11 repelling beads joined by 14 springs

Classical beads a to k move in three dimensions. Each of the springs ab, ag, ai, bc, bd, de, ef, ek, fg, fi, gh, gj, hi, ij has the energy r²/2, and each of the 55 pairs of beads adds 1/r, r being their distance. Springs can cross. Enclose the lowest energy E₀.

Bounds are rounded outwards (lower ones down, upper ones up), the best c down, and energies in other dimensions up. Unless stated otherwise, gaps come from the printed bounds.

For any w > 0, 1/r ≥ m(w) − wr²/2 with m = (3/2)w^(1/3), and equality at w = 1/r³. Giving each pair a weight w leaves Σ m(w) plus a quadratic form in the positions, with the matrix Ω = L − L(w), where L is the springs' graph Laplacian and L(w) that of the weights. So Ω ⪰ 0 proves E₀ ≥ Σ m(w).

Equal weights. The degrees are 3, 3, 1, 2, 3, 3, 4, 2, 4, 2, 1, and det(λ − L) = λ(λ − 2)(λ − 4)(λ³ − 7λ² + 13λ − 5)(λ⁵ − 15λ⁴ + 79λ³ − 177λ² + 162λ − 44). Its lowest nonzero root, 0.4576, must cover the eigenvalue 11w of L(w), so w = 0.0416 and E₀ ≥ 28.58.

Paths. There are 14, 18, 14, 9 pairs at graph distances D = 1, 2, 3, 4. Try w = c/D³. By Cauchy–Schwarz a pair's r² is at most D times the sum of r² along a shortest path, so it loads each spring there by c/D², shared equally among such paths. The loads, divided by c, are
ab ef: 1 + 4/4 + 6/9 + 4/16 = 2.9167
bd de: 1 + 3/4 + (11/3)/9 + (8/3)/16 = 2.3241
ag ai fg fi: 1 + (11/4)/4 + (19/6)/9 + (13/6)/16 = 2.1748
bc ek: 1 + 2/4 + 3/9 + 4/16 = 2.0833
gh gj hi ij: 1 + (7/4)/4 + 1/9 + (3/2)/16 = 1.6424
Loads up to 1 keep Ω ⪰ 0, so c ≈ 0.3429. The unrounded c gives m ≈ 1.0499, 0.5249, 0.3500, 0.2625 and E₀ ≥ 31.40. Testing Ω directly allows c = 0.4722, for 34.94.

Free weights. E is convex in the Gram matrix of the beads, so its minimum in 10 dimensions is easy to find, and its unrounded distances give the best w, here rounded down.
pairs | D | r | w | m | r in 3D
ab ef | 1 | 1.582 | 0.252 | 0.9475 | 1.58
ag ai fg fi | 1 | 1.356 | 0.401 | 1.1061 | 1.36
bc ek | 1 | 1.277 | 0.479 | 1.1736 | 1.28
bd de | 1 | 1.375 | 0.384 | 1.0903 | 1.37
gh gj hi ij | 1 | 1.209 | 0.566 | 1.2408 | 1.21
ac fk | 2 | 2.670 | 0.0525 | 0.5617 | 2.68
ad df | 2 | 2.252 | 0.0875 | 0.6659 | 2.24
af | 2 | 1.698 | 0.204 | 0.8830 | 1.65
ah aj fh fj | 2 | 2.059 | 0.114 | 0.7273 | 1.80–2.36
be | 2 | 2.514 | 0.0629 | 0.5965 | 2.49
bg bi eg ei | 2 | 2.805 | 0.0452 | 0.5343 | 2.83
cd dk | 2 | 2.333 | 0.0787 | 0.6428 | 2.32
gi | 2 | 1.016 | 0.953 | 1.4761 | 1.01
hj | 2 | 1.532 | 0.278 | 0.9790 | 1.43
ae bf | 3 | 2.602 | 0.0567 | 0.5763 | 2.57
bh bj eh ej | 3 | 3.559 | 0.0221 | 0.4209 | 3.37–3.86
bk ce | 3 | 3.653 | 0.0205 | 0.4105 | 3.63
cg ci gk ik | 3 | 3.950 | 0.0162 | 0.3795 | 3.97
dg di | 3 | 3.055 | 0.035 | 0.4907 | 3.09
ak cf | 4 | 3.878 | 0.0171 | 0.3864 | 3.85
ch cj hk jk | 4 | 4.636 | 0.01 | 0.3232 | 4.33–5.04
ck | 4 | 4.658 | 0.00989 | 0.3220 | 4.63
dh dj | 4 | 3.874 | 0.0171 | 0.3864 | 3.95
Ω has the diagonal 1.3, 1.61, 0.29, 0.795, 1.61, 1.3, 0.955, 0.281, 0.955, 0.281, 0.29, and exact elimination finds only the positive pivots 1.30, 1.18, 0.08, 0.212, 0.548, 0.664, 0.02, 0.002, 0.003, 0.0008. So E₀ ≥ 37.849. Weights of 14 digits (0.01 s) give 37.870, and with the best of 150 descents in 3D,
37.870 ≤ E₀ ≤ 37.950.

Relative to the upper bound, the gap is 25% with equal weights, 17% with paths, 7.9% with the best c and 0.21% with free weights. The relaxed optimum spans 4 dimensions (numerically), with Σx² = 24.8, 15.5, 1.17, 0.516 along its principal axes. The trial has Σx² = 25.7, 16.2, 0.512. Of the gap, from unrounded values, 2.1% is the quadratic form Ω, and the tangents lose 97.9%, led by the rows of ah (69.2%), bh (10.4%) and ch (9.5%). The best energies found in 1D (47.019) and in 2D (38.385) obey the same bound.